Temple's bound with a proved gap for a 12-site piece of the triangular lattice in the Hubbard model

The sites, with one orbital each, lie on a triangular grid:

 1   2   3
   4   5   6   7
 8   9      10
      11  12

The 19 nearest-neighbour bonds are 1–2–3, 4–5–6–7, 8–9, 11–12, 1–4, 2–4, 2–5, 3–5, 3–6, 4–8, 4–9, 5–9, 6–10, 7–10, 9–11 and 10–12. The Hamiltonian is H = −t Σ hᵢⱼ + U Σ nᵢ↑nᵢ↓, where hᵢⱼ = Σσ (c†ᵢσ cⱼσ + h.c.) hops along a bond. Here t = 1 and U = 2, so energies are in units of t.

With six electrons and total spin 0, this finite lattice model has 15,730 multiplets, with energies E₀ ≤ E₁ ≤ …. We bound E₀ from both sides, using only products of the Hamiltonian with vectors.

Bounds are rounded outwards: lower ones (including Temple's ρ) down, and upper ones (the mean energies) up. Differences and percentages come from the printed numbers.

Temple's inequality says that a state with mean energy m and variance σ² gives E₀ ≥ m − σ²/(ρ − m), provided that m < ρ ≤ E₁. It follows from ⟨(H − E₀)(H − ρ)⟩ ≥ 0. A Ritz value for E₁ is an upper bound, so it can't serve as ρ. But the repulsion is positive, so no level Eⱼ falls as U grows, and at U = 0 all are known. The one-electron levels are −3.6950, −2.3028, −1.7064, −0.8278, −0.7324, 0.3856, 0.6815, 1, 1.4303, 1.6930, 1.8285 and 2.2455. Listing their occupations from the lowest up, the free singlets begin:

level | occupations | energy
E₀ | 222 | −15.4084
E₁ | 2211 | −14.5298
E₂ | 22101 | −14.4344
E₃ | 2121 | −13.9334
E₄ | 21201 | −13.8380
E₅ | 2202 | −13.6512

The free E₁ gives ρ = −14.530, but at U = 2 the best trial state has m = −14.1076198, which is above it. So start from E₅ ≥ −13.652 and raise U in steps, with the start and the steps planned from the numerical low spectrum up to the final U. Eⱼ ≥ x means that at most j levels lie below x, so finding i of them in a window under x leaves at most j − i below the window, there and at all larger U. Residuals verify each value to 10⁻⁴ (0.4 s in all, without the planning).

U | known | eigenvalues found below that | conclusion
0.2 | E₅ ≥ −13.652 | −13.6772, −13.7798 | E₃ ≥ −13.780
0.8 | E₃ ≥ −13.780 | −13.7852 | E₂ ≥ −13.786
1 | E₂ ≥ −13.786 | −13.8023 | E₁ ≥ −13.803

So ρ = −13.803 is valid at U = 2, whereas such a chain from E₃ or E₄ is estimated to end near −13.97 or −13.87. The trial states are Lanczos vectors grown from the free ground singlet, which has Σ⟨nᵢ↑nᵢ↓⟩ = 0.0102 + 0.0695 + 0.0562 + 0.0847 + 0.0613 + 0.1145 + 0.0425 + 0.0320 + 0.1126 + 0.1001 + 0.0656 + 0.0521 = 0.8013, and so m ≈ −15.4084 + 2×0.8013. The tridiagonal matrix begins with −13.81, −5.94, −3.96, −1.83, −0.77 on its diagonal and 1.45, 2.87, 5.53, 5.77 beside it. Lehmann's bound is Temple's for the vector of the same Krylov space that makes it highest. Widths are shares of the 0.302 that m gains in all.

Lanczos steps | m ≥ E₀ | σ² | ρ − m | Temple | width | Lehmann | width
0 | −13.80589243 | 2.0909 | 0.00289243 | −736.7 | 239369% | −736.7 | 239369%
1 | −14.063 | 0.252 | 0.260 | −15.04 | 324% | −14.95 | 294%
2 | −14.090 | 0.0912 | 0.287 | −14.41 | 106% | −14.32 | 76%
3 | −14.100 | 0.0378 | 0.297 | −14.23 | 43% | −14.180 | 26%
4 | −14.1047 | 0.0198 | 0.3017 | −14.171 | 22% | −14.140 | 12%
6 | −14.1071 | 0.00307 | 0.3041 | −14.118 | 3.6% | −14.1128 | 1.9%
8 | −14.10751 | 0.000521 | 0.30451 | −14.1093 | 0.59% | −14.10847 | 0.32%
10 | −14.10758 | 0.000122 | 0.30458 | −14.10799 | 0.14% | −14.10779 | 0.070%
12 | −14.107610 | 0.000047 | 0.304610 | −14.10777 | 0.053% | −14.107669 | 0.020%
15 | −14.1076198 | 0.0000060 | 0.3046198 | −14.107640 | 0.0067% | −14.107629 | 0.0030%

Taking E₀ ≈ −14.1076198, after two steps the upper bound is off by 0.018 and Temple's by 0.30. The inequality allows the admixed states to sit at ρ, 0.305 above E₀, while their typical excitation energy σ²/(m − E₀) is 0.0912/0.018 ≈ 5.1. The numerical E₁ ≈ −13.240 in place of ρ would narrow Temple's last bracket by a factor of 2.85. Temple's last bound is −14.107640, and Lehmann's best gives −14.107629 ≤ E₀ ≤ −14.1076198. This singlet is nondegenerate, with the next at least 0.3046198 higher.